Frustrating spins 1/2 and 5/2 on a triangle with a dangling site

Sites 1, 2, 4 have spin s = 5/2; site 3 has spin s = 1/2. H = Σ J Sᵢ·Sⱼ over 4 bonds:
J = 2 on 1–2, 2–3
J = −1 on 3–4
J = x on 1–3
As x rises from 0, bound the first point x* at which the ground state's total spin changes.

Bounds are rounded outwards (lower ones down, upper ones up), and the intercepts and slopes of the states' lines are rounded up.

Write H = A + xB. For x ≤ 0, Lieb–Mattis applies to the sublattices {1,3,4} and {2}, of spins 2×5/2 + 1/2 = 11/2 and 5/2, so S = 3. Let E be the lowest energy with S = 3, and F that of the other 8 sectors. Certified diagonalization (<0.1 s) gives, at x = 0:
S | multiplets | energy ≥ | slope ⟨B⟩ ≤
0 | 2 | −11.349 | 1.050
1 | 6 | −16.555 | 1.071
2 | 10 | −19.670 | 1.108
3 | 11 | −20.804 | 1.218
4 | 9 | −17.783 | 1.206
5 | 7 | −12.869 | 1.209
6 | 5 | −5.988 | 1.219
The 2 sectors left out have energy ≥ 2.883.

Split B into solvable pieces:
  S₁·S₃ ≥ −(1/2)×(5/2 + 1) = −1.75
So B ≥ −1.75. By Weyl, F ≥ −19.67 − 1.75x while E's state at x = 0 gives E ≤ −20.803 + 1.218x, so x* ≥ 1.133/2.968 ≥ 0.381.

E and F are concave, so they lie above their chords and below their states' lines ⟨A⟩ + x⟨B⟩. The spin holds while one of E's lines is under F's chords, and has changed once one of F's lines is under E's chords.
x = 2: E ≥ −18.751 with line −18.749 + 0.001x, and F ≥ −18.396 (S = 2) with line −17.484 − 0.455x.
  [0, 2] is safe: at worst, where two of E's lines meet at 2.054/1.217, −18.747 < −18.595.

So S = 3 for every x up to 2, and x* is larger, if it exists. Classical spins start to cant near 1.67. Further diagonalization finds a ground state with S = 3 at x = 3, 5 and 10.